A local energy with a node for a sextic single well

(a) A particle on the line has H = −d²/dx² + V with V = x⁶/4 + x/2 (ħ²/2m = 1). E₀ < E₁ < … are its levels. Bound the excited level E₁.
(b) As in (a), with V = x⁶ + x/2.
(c) As in (a), with V = 2x⁶ + x/2.

Bounds are rounded outwards (lower ones down, upper ones up). Gaps and percentages come from the rounded numbers as printed.

(a) Let ξ = P exp(−∫W dx) have one node. States that vanish at ξ's node form a subspace of codimension one, on which Barta's argument works on each side, so E₁ ≥ inf U with U = Hξ/ξ = V + W′ − W² + (2WP′ − P″)/P. W is chosen to cancel the pole, and primes mean d/dx.

Take P = x + 1/4 and W = x + 1/4. Then
  2WP′ − P″ = 2x + 1/2 = 2(x + 1/4)
  V + W′ − W² = x⁶/4 − x² + 15/16
  U = x⁶/4 − x² + 47/16
  U − 17/8 = x⁶/4 − x² + 13/16 = (x² − 1)²(x²/4 + 1/4) + (1/4)(x² − 3/2)² ≥ 0
so E₁ ≥ 17/8 > 2.12.

Upper bound. The eigenvalues of H on any two-dimensional subspace, its Ritz values, lie above E₀ and E₁ in turn. Take φ = e^(−5x²/6) and the orthogonal χ = xφ. Matrix elements are taken as (g, Hh) = ∫(g′h′ + Vgh). Averaging over the normalized φ², x is Gaussian with mean 0 and variance 3/10, so ⟨x⟩ = 0, ⟨x²⟩ = 3/10, ⟨x³⟩ = 0, ⟨x⁴⟩ = 27/100, ⟨x⁶⟩ = 81/200, ⟨x⁷⟩ = 0 and ⟨x⁸⟩ = 1701/2000. Then
  (φ, Hφ) = ⟨x⁶/4 + 25x²/9 + x/2⟩ = 81/800 + 5/6 = 2243/2400
  (φ, Hχ) = ⟨x⁷/4 + 25x³/9 + x²/2 − 5x/3⟩ = 3/20
  (χ, Hχ) = ⟨x⁸/4 + 25x⁴/9 + x³/2 − 10x²/3 + 1⟩ = 1701/8000 + 3/4 − 1 + 1 = 7701/8000
  ‖χ‖² = ⟨x²⟩ = 3/10
The Ritz values solve (E − 2243/2400)(E − 2567/800) = 3/40, so E₀ ≤ 1243/600 − √((2729/2400)² + 3/40) < 0.91 and E₁ ≤ 1243/600 + √((2729/2400)² + 3/40) < 3.25.

So 2.12 ≤ E₁ ≤ 3.25, a gap of 49% of the spacing E₁ − E₀ (2.31). Numerically (uncertified) E₁ ≈ 3.072. On the same scale the lower bound misses it by 41%, and the upper by 7.7%.

(b) Take P = x + 1/12 and W = 5x/3 + 5/36. Then
  2WP′ − P″ = 10x/3 + 5/18 = (10/3)(x + 1/12)
  V + W′ − W² = x⁶ − 25x²/9 + x/27 + 2135/1296
  U = x⁶ − 25x²/9 + x/27 + 6455/1296
  U − 3839/1296 = x⁶ − 25x²/9 + x/27 + 109/54 = (x + 1)²[(x − 1)²(x² + 2) + 1/54] + 11x²/54 ≥ 0
so E₁ ≥ 3839/1296 > 2.96.

Upper bound. Take φ = e^(−7x²/6) and the orthogonal χ = xφ. Averaging over the normalized φ², x is Gaussian with mean 0 and variance 3/14, so ⟨x⟩ = 0, ⟨x²⟩ = 3/14, ⟨x³⟩ = 0, ⟨x⁴⟩ = 27/196, ⟨x⁶⟩ = 405/2744, ⟨x⁷⟩ = 0 and ⟨x⁸⟩ = 1215/5488. Then
  (φ, Hφ) = ⟨x⁶ + 49x²/9 + x/2⟩ = 405/2744 + 7/6 = 10819/8232
  (φ, Hχ) = ⟨x⁷ + 49x³/9 + x²/2 − 7x/3⟩ = 3/28
  (χ, Hχ) = ⟨x⁸ + 49x⁴/9 + x³/2 − 14x²/3 + 1⟩ = 1215/5488 + 3/4 − 1 + 1 = 5331/5488
  ‖χ‖² = ⟨x²⟩ = 3/14
The Ritz values solve (E − 10819/8232)(E − 1777/392) = 3/56, so E₀ ≤ 6017/2058 − √((13249/8232)² + 3/56) < 1.30 and E₁ ≤ 6017/2058 + √((13249/8232)² + 3/56) < 4.55.

So 2.96 ≤ E₁ ≤ 4.55, a gap of 49% of the spacing E₁ − E₀ (3.22). Numerically (uncertified) E₁ ≈ 4.341. On the same scale the lower bound misses it by 43%, and the upper by 6.5%.

(c) Take P = x + 1/10 and W = 5x/3 + 1/6. Then
  2WP′ − P″ = 10x/3 + 1/3 = (10/3)(x + 1/10)
  V + W′ − W² = 2x⁶ − 25x²/9 − x/18 + 59/36
  U = 2x⁶ − 25x²/9 − x/18 + 179/36
  U − 29/8 = 2x⁶ − 25x²/9 − x/18 + 97/72 = (x − 5/6)²[(x + 5/6)²(2x² + 25/9) + 281/105084] + (7921/70056)(x − 181/801)² ≥ 0
so E₁ ≥ 29/8 > 3.62.

Upper bound. Take φ = e^(−5x²/4) and the orthogonal χ = xφ. Averaging over the normalized φ², x is Gaussian with mean 0 and variance 1/5, so ⟨x⟩ = 0, ⟨x²⟩ = 1/5, ⟨x³⟩ = 0, ⟨x⁴⟩ = 3/25, ⟨x⁶⟩ = 3/25, ⟨x⁷⟩ = 0 and ⟨x⁸⟩ = 21/125. Then
  (φ, Hφ) = ⟨2x⁶ + 25x²/4 + x/2⟩ = 6/25 + 5/4 = 149/100
  (φ, Hχ) = ⟨2x⁷ + 25x³/4 + x²/2 − 5x/2⟩ = 1/10
  (χ, Hχ) = ⟨2x⁸ + 25x⁴/4 + x³/2 − 5x² + 1⟩ = 42/125 + 3/4 − 1 + 1 = 543/500
  ‖χ‖² = ⟨x²⟩ = 1/5
The Ritz values solve (E − 149/100)(E − 543/100) = 1/20, so E₀ ≤ 173/50 − √((197/100)² + 1/20) < 1.48 and E₁ ≤ 173/50 + √((197/100)² + 1/20) < 5.45.

So 3.62 ≤ E₁ ≤ 5.45, a gap of 48% of the spacing E₁ − E₀ (3.82). Numerically (uncertified) E₁ ≈ 5.161. On the same scale the lower bound misses it by 40%, and the upper by 7.6%.